Electrons at fillings 1/7, 1/3 and 4/9 of the n = 3 Landau level, in a square quantum well

Spin-polarized electrons on the infinite plane are confined to the n = 3 Landau level, with ν particles per flux quantum. Lengths are in magnetic lengths ℓ, and energies in e²/ℓ. The heights z and z′ are averaged over the lowest subband of a well of width 3, with density ∝ sin²(πz/3). The pair potential is v(r) = ⟨1/√(r² + (z − z′)²)⟩, with transform v̂(k) = (2π/k)⟨exp(−k|z − z′|)⟩. The level's form factor is F = 1 − (3/2)x + (3/8)x² − (1/48)x³, with x = k². We bound ε, the least interaction energy per particle less the uniform mean field, in this projected model.

Bounds are rounded outwards: lower ones and their terms down, and upper ones (the trial states' energies) up. Gaps and percentages come from the printed numbers.

The guiding centres Rⱼ have a structure factor s = ⟨|Σⱼ exp(ik·Rⱼ)|²⟩/N ≥ 0, averaged over angles and without the mean density's peak. Write x = k² and [f] = ∫s f exp(−x/2) dx. A particle has on average aₘ = 2ν − 2(−1)ᵐ + [Lₘ] ≥ 0 partners of relative angular momentum m, with Laguerre's Lₘ(x). The statistics make aₘ = 0 for even m. With U = (1 − (3/2)x + (3/8)x² − (1/48)x³)² v̂/(4π), ε = ε₀ + [U]/2, where ε₀ = −½∫U exp(−x/2) dx = −0.23375, rounded down. Since s ≥ 0, any W ≤ U has [W] ≤ [U]. A certificate is a W whose moment the constraints bound from below. Interval arithmetic proves each inequality for all x > 0.

Those are the pair constraints. For three-fermion operators O, ⟨O†O + OO†⟩ ≥ 0 gives matrix conditions on the same unknowns. T2 is for a pair with odd m and a hole with angular momentum j about it, up to some m + j. Its diagonal is aₘ/4 + [ψ] ≥ 1, where ψ = 2(i!/(i + l)!) xˡ Lᵢ⁽ˡ⁾(x)² exp(−x/2), i = min(m, j) and l = |m − j|. T1 is for three particles, up to some total angular momentum, and starts with 3a₁ + a₃ ≥ 16 − 16/(3ν).

ν = 1/7.
W = 0.0262L₀ + 0.0077L₂ + 0.0048L₃ + 0.0116L₄ + 0.0104L₅ + 0.0152L₆ + 0.0056L₇ = 0.0815 − 0.2586x + 0.5413x²/2 − 0.6552x³/6 + 0.4876x⁴/24 − 0.2192x⁵/120 + 0.0544x⁶/720 − 0.0056x⁷/5040 ≤ U

x | 0.5 | 0.9 | 2 | 3.9 | 7 | 9.6 | 15
U | 0.05562 | 0.00120 | 0.07755 | 0.01482 | 0.1835 | 0.3443 | 1.699
W | 0.00743 | 0.00067 | 0.04461 | 0.01457 | 0.1311 | 0.3387 | 0.7363

So [W] = 0.0798 − 0.163ν + 0.0048a₃ + 0.0104a₅ + 0.0056a₇, and ε ≥ −0.23375 + 0.02825 = −0.20550.

ν = 1/3.
W = 0.0125L₀ + 0.0083L₂ + 0.0049L₄ + 0.0029L₅ + 0.0102L₆ + 0.0027L₇ = 0.0415 − 0.1308x + 0.2764x²/2 − 0.3471x³/6 + 0.2669x⁴/24 − 0.1208x⁵/120 + 0.0291x⁶/720 − 0.0027x⁷/5040 ≤ U

x | 0.5 | 0.8 | 2 | 4.9 | 7 | 10.9 | 15
U | 0.05562 | 0.00030 | 0.07755 | 0.00344 | 0.1835 | 0.2039 | 1.699
W | 0.00408 | −0.00008 | 0.01814 | 0.00321 | 0.1510 | 0.1991 | 1.325

So [W] = 0.0606 − 0.083ν + 0.0029a₅ + 0.0027a₇, and ε ≥ −0.23375 + 0.01646 = −0.21729.

ν = 4/9. Use T2 for m = 5 and j = 1, with ψ = (1/60)x⁴(5 − x)² exp(−x/2). The optimum with pair constraints alone violates it, with a₅/4 + [ψ] = 0.554.
W = 0.00894L₀ + 0.00644L₂ + 0.00351L₄ + 0.001025L₅ + 0.00898L₆ + 0.00211L₇ + 0.0041ψ = 0.031005 − 0.100695x + 0.21676x²/2 − 0.27774x³/6 + 0.217185x⁴/24 − 0.099215x⁵/120 + 0.02375x⁶/720 − 0.00211x⁷/5040 + 0.0041ψ ≤ U

x | 0.5 | 0.8 | 2 | 4.8 | 7 | 11.1 | 15
U | 0.05562 | 0.00030 | 0.07755 | 0.00158 | 0.1835 | 0.1723 | 1.699
W | 0.00257 | −0.00011 | 0.01683 | 0.00152 | 0.1468 | 0.1717 | 1.350

So [W] = 0.05357 − 0.06201ν + 0.00211a₇ + 0.0041(a₅/4 + [ψ] − 1), and ε ≥ −0.23375 + 0.01300 = −0.22075.

Upper bounds come from Hartree–Fock states. Uniform occupation gives νε₀, and each density wave adds its direct energy less its exchange.

State | ν = 1/7 | ν = 1/3 | ν = 4/9
uniform occupation | −0.0333 | −0.0779 | −0.1038
stripes | −0.1625 (period 7.3) | −0.1928 (period 7.1) | −0.2021 (period 7.2)
triangular Wigner crystal | −0.1824 | −0.1798 | −0.1927
triangular crystal of 2-particle bubbles | −0.1696 | −0.1901 | −0.1898
triangular crystal of 3-particle bubbles | −0.1253 | −0.1994 | −0.1996
triangular crystal of 4-particle bubbles | – | −0.1936 | −0.2032
triangular crystal of 5-particle bubbles | – | −0.1779 | −0.2002

Optimized lower bounds follow, first from the pair constraints up to a given m, and last with one group of them left out.

Constraints | ν = 1/7 | ν = 1/3 | ν = 4/9 | Time
s ≥ 0 alone | −0.2338 | −0.2338 | −0.2338 | –
m ≤ 1 | −0.2338 | −0.2338 | −0.2338 | 0.08 s
m ≤ 3 | −0.2338 | −0.2338 | −0.2338 | 0.08 s
m ≤ 5 | −0.2338 | −0.2338 | −0.2338 | 0.09 s
m ≤ 7 | −0.2051 | −0.2172 | −0.2216 | 0.1 s
m ≤ 11 | −0.1958 | −0.2162 | −0.2215 | 0.2 s
m ≤ 15 | −0.1957 | −0.2161 | −0.2215 | 0.2 s
m ≤ 19 | −0.1956 | −0.2161 | −0.2214 | 0.2 s
pairs and T1 to 15 | −0.1956 | −0.2161 | −0.2166 | 0.3 s
pairs and T2 to 4 | −0.1956 | −0.2158 | −0.2214 | 0.2 s
pairs and T2 to 10 | −0.1956 | −0.2120 | −0.2160 | 0.4 s
pairs and T1 to 15 and T2 to 16 | −0.1954 | −0.2110 | −0.2146 | 1.9 s
m ≤ 19 without the statistics' zeros | −0.1957 | −0.2163 | −0.2215 | –
m ≤ 19 without aₘ ≥ 0 | −0.2160 | −0.2200 | −0.2223 | –

With gaps relative to the best trial state's gain over uniform occupation:
At ν = 1/7, −0.1954 ≤ ε ≤ −0.1824 (8.7%); T1 and T2 close 1.5% of the gap that pairs leave.
At ν = 1/3, −0.2110 ≤ ε ≤ −0.1994 (9.5%); T1 and T2 close 31% of the gap that pairs leave.
At ν = 4/9, −0.2146 ≤ ε ≤ −0.2032 (11%); T1 and T2 close 37% of the gap that pairs leave.

The first amplitudes at the relaxations' optima are uncertified, and 0 means under 0.0005.

m | 1 | 3 | 5 | 7
pseudopotential Vₘ | 0.306 | 0.270 | 0.244 | 0.212
ν = 1/7: aₘ with pair constraints | 0.09 | 0 | 0 | 0
with T1 and T2 | 0.10 | 0 | 0 | 0
in the best trial state | 0.0005 | 0.01 | 0.10 | 0.39
ν = 1/3: aₘ with pair constraints | 2.01 | 0.02 | 0 | 0
with T1 and T2 | 1.56 | 0.59 | 0.18 | 0
in the best trial state | 1.51 | 0.60 | 0.45 | 0.94
ν = 4/9: aₘ with pair constraints | 1.96 | 1.62 | 0 | 0
with T1 and T2 | 1.95 | 1.15 | 0.88 | 0.77
in the best trial state | 1.85 | 1.22 | 1.22 | 1.36